Ternary alloy on the trillium lattice: how to share the energy among clusters

The infinite trillium lattice has sites (2,1,−1), (0,0,0), (−1,2,1), (1,−1,2), repeated with periods (4,0,0), (0,4,0) and (0,0,4), with metric R² = x² + y² + z². Each site holds an atom X, Y or Z. An X or Y has the energy −μ, and a pair of them has V, labelled by its symmetry class and species. Z has no energy.

class | R² | example | pairs per site
1 | 6 | (2,1,−1) to (0,0,0) | 3

Bound the ground-state energy per site, E₀, for (V₁_XX, V₁_YY, V₁_XY, μ_X, μ_Y) = (4, 4, 1, 11, 10), (3, −1, −2, 3, 2) and (3, 2, 2, 6, 5).

With θ and P the fractions of sites and of ordered pairs that hold those species, the energy per site is E = 3V₁_XX P₁_XX + 3V₁_YY P₁_YY + 6V₁_XY P₁_XY − μ_X θ_X − μ_Y θ_Y. If a cluster's energy ε averages to E over its symmetry images, then E₀ ≥ min ε. Equal shares divide each coefficient by the number of such terms in the cluster. Optimized shares, from a linear program, move weight between terms that are congruent under the lattice's symmetries. Consistent marginals also allow differences of congruent products that are not in H, which average to zero too. Every bound is checked exactly on all states. The clusters need not be nested, and a site's letter also stands for its value.

sites | cluster | terms in θ_X, θ_Y, P₁_XX, P₁_YY, P₁_XY | states up to symmetry
3 | a (−2,1,−1), b (0,0,0), c (−1,2,1) | 3, 3, 3, 3, 6 | 10
4 | a (2,1,−1), b (0,0,0), c (−1,2,1), d (1,−1,2) | 4, 4, 3, 3, 6 | 33
6 | a (4,0,−4), b (3,−2,−3), c (5,−1,−2), d (0,4,0), e (−1,2,1), f (1,3,2) | 6, 6, 6, 6, 12 | 138
7 | a (1,−1,−2), b (−2,1,−1), c (2,1,−1), d (0,0,0), e (−1,−2,1), f (−1,2,1), g (1,−1,2) | 7, 7, 9, 9, 18 | 414

The 3-site cluster can be checked by hand. The table below lists its states up to symmetry, with their sums of the terms in θ_X, θ_Y, P₁_XX, P₁_YY, P₁_XY, and their energies.
For (4, 4, 1, 11, 10), equal shares for (θ_X, θ_Y, P₁_XX, P₁_YY, P₁_XY) are (−11/3, −10/3, 4, 4, 1), which gives ε₁ ≥ −6.
For (3, −1, −2, 3, 2), equal shares are (−1, −2/3, 3, −1, −2), which gives ε₂ ≥ −22/3.
For (3, 2, 2, 6, 5), equal shares are (−2, −5/3, 3, 2, 2), which gives ε₃ ≥ −2.

abc | sums of its terms | 3ε₁ | 3ε₂ | 3ε₃
ZZZ | 0, 0, 0, 0, 0 | 0 | 0 | 0
ZZX | 1, 0, 0, 0, 0 | −11 | −3 | −6
ZZY | 0, 1, 0, 0, 0 | −10 | −2 | −5
ZXX | 2, 0, 1, 0, 0 | −10 | 3 | −3
ZXY | 1, 1, 0, 0, 1 | −18 | −11 | −5
ZYY | 0, 2, 0, 1, 0 | −8 | −7 | −4
XXX | 3, 0, 3, 0, 0 | 3 | 18 | 9
XXY | 2, 1, 1, 0, 2 | −14 | −11 | 4
XYY | 1, 2, 0, 1, 2 | −13 | −22 | 2
YYY | 0, 3, 0, 3, 0 | 6 | −15 | 3

For (4, 4, 1, 11, 10), take species Y where z ≡ 0 mod 3; species X for 2; otherwise species Z (12-site cell). Its moments (θ_X, θ_Y, P₁_XX, P₁_YY, P₁_XY) are (1/3, 1/3, 0, 0, 1/6), so E₀ ≤ −6. The table gives a lowest state of each cluster under equal shares, and its lower bounds. Gaps, in brackets, are relative to the ordering energy (a uniformly random configuration’s energy minus this one’s), −11/3 + 6 = 7/3. Consistent marginals gain nothing over optimized shares on these clusters. An entry “same” repeats the bound to its left.

sites | lowest state | equal | optimized
3 | ZXY | −6 | same
4 | XZXX | −33/4 (96%) | −15/2 (64%)
6 | ZXYZXY | −6 | same
7 | XXYZXYY | −8 (86%) | −6

So E₀ = −6. On 4 sites equal shares pick XZXX, which, averaged over the cluster's symmetries, gives ⟨bˣ⟩ = 0 but ⟨aˣ⟩ = 1 (aˣ is 1 if a holds X, and otherwise 0), although these are congruent.

For (3, −1, −2, 3, 2), take species X where z ≡ 0 mod 3; otherwise species Y (12-site cell). Its moments are (1/3, 2/3, 0, 1/3, 1/3), so E₀ ≤ −22/3. Gaps, in brackets, are relative to the ordering energy, −7/3 + 22/3 = 5. Consistent marginals gain nothing over optimized shares on these clusters.

sites | lowest state | equal | optimized
3 | XYY | −22/3 | same
4 | XYXX | −35/4 (28%) | −17/2 (23%)
6 | XYYXYY | −22/3 | same
7 | XXYYXYY | −52/7 (1.9%) | −22/3

So E₀ = −22/3. On 4 sites equal shares pick XYXX, which gives ⟨aˣbʸ⟩ = 1 but ⟨aʸbˣ⟩ = 0.

For (3, 2, 2, 6, 5), take species X where z ≡ 0 mod 3; otherwise species Z (12-site cell). Its moments are (1/3, 0, 0, 0, 0), so E₀ ≤ −2. Gaps, in brackets, are relative to the ordering energy, −2/3 + 2 = 4/3. Consistent marginals gain nothing over optimized shares on these clusters.

sites | lowest state | equal | optimized
3 | ZZX | −2 | same
4 | XZXX | −9/2 (188%) | −3 (75%)
6 | ZZXZZX | −2 | same
7 | XXYZXYY | −19/7 (54%) | −2

So E₀ = −2.

The linear programs for the two largest clusters took 0.06 s on 6 sites and 0.1 s on 7 sites.